A two-dimensional donor with Rashba coupling, in an in-plane Zeeman field

In effective atomic units, H = ½p² + 1.5(σ_xp_y − σ_yp_x) − 2σ_x − 1/r, with Pauli matrices σ. Enclose E, the lowest level with odd parity under x → −x combined with σ_x, in the 2D continuum.

Bounds are rounded outwards (lower ones down, upper ones up). Gaps and percentages come from the printed numbers.

Without the attraction, H₀ has the lowest band ½p² − √((1.5p_y − 2)² + (1.5p_x)²). At its minimum the spin lies along the field, and the energy is E₀ = −1.5²/2 − 2 = −3.125. Below, a label (m, spin) stands for its normalized projection on the mirror sector, so that m = 0 with ↑ has the spinor (|↑⟩ − |↓⟩)/√2.

Absorbing the coupling into a matrix gauge field costs at most (2.25 + 2.25)/2, so the diamagnetic inequality gives E ≥ −2 − 2.25 − 2 = −6.25. Giving 0.285p² to the attraction puts its lowest level in this sector, n = 1/2, at −2/0.57. Then the band of H₀ − 0.285p² starts at −1.5²/0.86 − 2 = −397/86. Together, E ≥ −8.1251. From above, the trial function e^(−λr) with n, m, spin = 1/2, 0, ↑ has ⟨H⟩ = 0.5λ² − 2λ + 2, and λ = 2 gives E ≤ 0.

To prove E ≥ ε, show that H − ε has no negative eigenvalue. For a share t of the kinetic energy, write H − ε = [t(p² + λ²)/2 − 1/r] + W. The bracket is diagonal in the Sturmians, which are Coulomb functions with the common exponent λ and ⟨1/r⟩ = 1. Its entries are tλn − 1, with n = radial nodes + |m| + ½, so only the first few are negative. If W ≥ 0, then W ≥ WP(PWP)⁻¹PW for any projector P (Aronszajn), and with P on a few Sturmians that leaves a finite matrix. For one function φ, with w = ⟨s, Wφ⟩ on each Sturmian s, the determinant changes sign, so that one negative eigenvalue is lifted, if ⟨φ, Wφ⟩ + Σw²/(tλn − 1) < 0. Sturmians left out of a table have w = 0.

Take t = 0.33, λ = 3 and ε = −5.3. Then the band of H₀ − 0.165p² starts at −1.5²/1.34 − 2 = −493/134. That is at least ε + tλ²/2 = −3.815, so W ≥ 0. For the single Sturmian φ with n, m, spin = 1/2, 0, ↑,
  Wφ = [1.005/r + 0.8 + 1.5(σ_xp_y − σ_yp_x) − 2σ_x]φ.
The table has each operator's element between s and φ at λ = 1. By scaling, w is their sum with the weights 0.8/3 ≈ 0.26667, 1.5 and −2/3 ≈ −0.66667, plus 1.005 for s = φ.
s (n, m, spin) | overlap | σ_xp_y − σ_yp_x | σ_x | w | tλn − 1 | w²/(tλn − 1)
1/2, 0, ↑ | 1/2 | 0 | −1/2 | 1.472 | −0.505 | −4.291
3/2, 0, ↑ | −1/2 | 0 | 1/2 | −0.4667 | 0.485 | 0.4491
3/2, 1, ↓ | 0 | √2/2 | 0 | 1.061 | 0.485 | 2.321
The last column and ⟨φ, Wφ⟩ = 1.472 add up to −0.049 < 0. That lifts the bracket's only negative entry, so E ≥ −5.3.

Now P takes all Sturmians with n ≤ N. The upper bound is Rayleigh–Ritz's in the same shells, with its own λ, and both are checked in interval arithmetic.
N | functions | λ | t | lower | upper | gap/binding | seconds, given λ
1/2 | 1 | 2.8 | 0.36 | −5.2 | 0.0 | 11 | 0.009
3/2 | 4 | 2.5 | 0.24 | −4.24 | −2.92 | 2.7 | 0.009
5/2 | 9 | 2.5 | 0.17 | −3.89 | −3.42 | 0.95 | 0.009
9/2 | 25 | 2 | 0.16 | −3.660 | −3.598 | 0.13 | 0.01
13/2 | 49 | 2 | 0.149 | −3.6232 | −3.6173 | 0.012 | 0.02
19/2 | 100 | 2 | 0.148 | −3.619696 | −3.619534 | 3.3e-4 | 0.03
27/2 | 196 | 2 | 0.148 | −3.61960689 | −3.61960559 | 2.6e-6 | 0.07
39/2 | 400 | 2 | 0.14 | −3.6196062131 | −3.6196062119 | 2.4e-9 | 0.2
The binding energy obeys 0.4946062119 ≤ E₀ − E ≤ 0.4946062131, and relative gaps use its lower end. The earlier lower bounds fall short of the best upper one by 532% (diamagnetic inequality), 911% (shared kinetic energy) and 340% (one-function projection).

Perturbation theory from −2 adds 2 at first order, and −2.25 (|m| = 1) at second order. Its total, −2.25, is above the best upper bound by 277% of the binding energy.

Keeping only the lowest angular momenta, at N = 19/2 and the same λ, with t searched afresh:
max abs(m) | its weight in ψ at N = 39/2 (uncertified) | lower | upper
0 | 0.1162 | −5.1 | 0.0
1 | 0.4303 | −4.13 | −3.02
2 | 0.2970 | −3.84 | −3.47
3 | 0.1127 | −3.696 | −3.583
4 | 0.0330 | −3.638 | −3.6102

The best Ritz function's moments (uncertified), with the first trial's in brackets, are ⟨1/r⟩ ≈ 1.46 (4.00), ⟨r⟩ ≈ 1.27 (0.500), ⟨σ_xp_y − σ_yp_x⟩ ≈ −1.86 (0) and ⟨σ_x⟩ ≈ 0.746 (−1.00).

Other levels, bounded the same way:
sector | level | lower | upper | level − E ≥ | ≤
even mirror parity | 1 | −5.52612 | −5.52611 | −1.90652 | −1.90650

Varying a factor on the coupling:
factor | E₀ | binding at least | at most
0.3 | −2.10125 | 0.24608 | 0.24609
0.7 | −2.55125 | 0.35459 | 0.35460
1 | −3.125 | 0.49460 | 0.49461
1.4 | −4.205 | 0.74537 | 0.74538